Single positivity conditions for spinless fermions on two triangles that share a side

The c are fermion operators, and n = c†c. There are N particles. Enclose the lowest eigenvalue E₀ of
  H = 2n₁n₂ + 2n₁n₃ + 8n₂n₃ + 2n₂n₄ + 2n₃n₄ − (c†₁c₂ + c†₁c₃ + c†₂c₃ + c†₂c₄ + c†₃c₄ + h.c.); N = 2

Bounds are rounded outwards (lower ones down, upper ones up). Percentages come from the rounded numbers as printed.

H is unchanged by complex conjugation and the site permutations (1 4) and (2 3). Average the ground state over the group that these generate, and write ≃ between operators that then have equal means. Then H ≃ −8c†₁c₂ − 2c†₂c₃ + 8n₁n₂ + 8n₂n₃. The aim is to write this as a constant plus positive multiples of operators P with ⟨P⟩ ≥ 0. Below, |A|² is A†A. The standard conditions D, Q and G are A†A for A made of cc, c†c† and c†c, while T1 and T2 are A†A + AA† for ccc and c†cc.

With inequalities on single sites and bonds, the operators are
  P₁ = n₁n₂ (D)
  P₂ = (1 − n₁)(1 − n₂) = 1 − n₁ − n₂ + n₁n₂ (Q)
  P₃ = |n₁(1 − n₂) − c†₁c₂|² = n₁ + n₂ − 2n₁n₂ − (c†₁c₂ + h.c.) ≃ n₁ + n₂ − 2c†₁c₂ − 2n₁n₂
  P₄ = n₂n₃ (D)
  P₅ = (1 − n₂)(1 − n₃) = 1 − n₂ − n₃ + n₂n₃ ≃ 1 − 2n₂ + n₂n₃ (Q)
  P₆ = |n₂(1 − n₃) − c†₂c₃|² = n₂ + n₃ − 2n₂n₃ − (c†₂c₃ + h.c.) ≃ 2n₂ − 2c†₂c₃ − 2n₂n₃
Then H ≃ 12P₁ + 4P₂ + 4P₃ + 9P₄ + P₅ + P₆ − 5, so E₀ ≥ −5.

Allowing triangles too, the new operators are
  P₇ = Σn − 2 ≃ −2 + 2n₁ + 2n₂ (mean 0)
  P₈ = |n₁(1 − n₂) − 3c†₁c₂|² = n₁ + 9n₂ − 10n₁n₂ − (3c†₁c₂ + h.c.) ≃ n₁ + 9n₂ − 6c†₁c₂ − 10n₁n₂
  P₉ = |2c†₁ + c†₂ + c†₃|² = 6 − 4n₁ − n₂ − n₃ − (2c†₁c₂ + 2c†₁c₃ + c†₂c₃ + h.c.) ≃ 6 − 4n₁ − 2n₂ − 8c†₁c₂ − 2c†₂c₃
  P₁₀ = n₁n₂n₃ + (1 − n₁)(1 − n₂)(1 − n₃) = 1 − n₁ − n₂ − n₃ + n₁n₂ + n₁n₃ + n₂n₃ ≃ 1 − n₁ − 2n₂ + 2n₁n₂ + n₂n₃ (T1)
Then 6H ≃ 10P₄ + 3P₆ + 26P₇ + 4P₈ + 3P₉ + 44P₁₀ − 10, so E₀ ≥ −5/3 ≥ −1.6667.

For an upper bound, take the state (unnormalized; a ket lists its sites' occupations, and its own creation operators stand in the order of those sites):
  2|1100⟩ + 2|1010⟩ + 5|1001⟩ + 2|0101⟩ + 2|0011⟩ on sites 1, 2, 3 and 4, with ⟨c†₁c₂⟩ = ⟨c†₁c₃⟩ = ⟨c†₂c₄⟩ = ⟨c†₃c₄⟩ = 10/41, ⟨c†₂c₃⟩ = 8/41, ⟨n₁n₂⟩ = ⟨n₁n₃⟩ = ⟨n₂n₄⟩ = ⟨n₃n₄⟩ = 4/41, ⟨n₂n₃⟩ = 0
This gives −8·(10/41) − 2·(8/41) = −96/41 from the hopping and 8·(4/41) = 32/41 from the interaction. So ⟨H⟩ = −64/41 ≤ −1.5609.

Hence −1.6667 ≤ E₀ ≤ −1.5609, a gap of 4.5% of the energy that the trial state gains by hopping (2.341). Numerically (uncertified) E₀ ≈ −1.5616, so the lower bound has over 99% of the slack.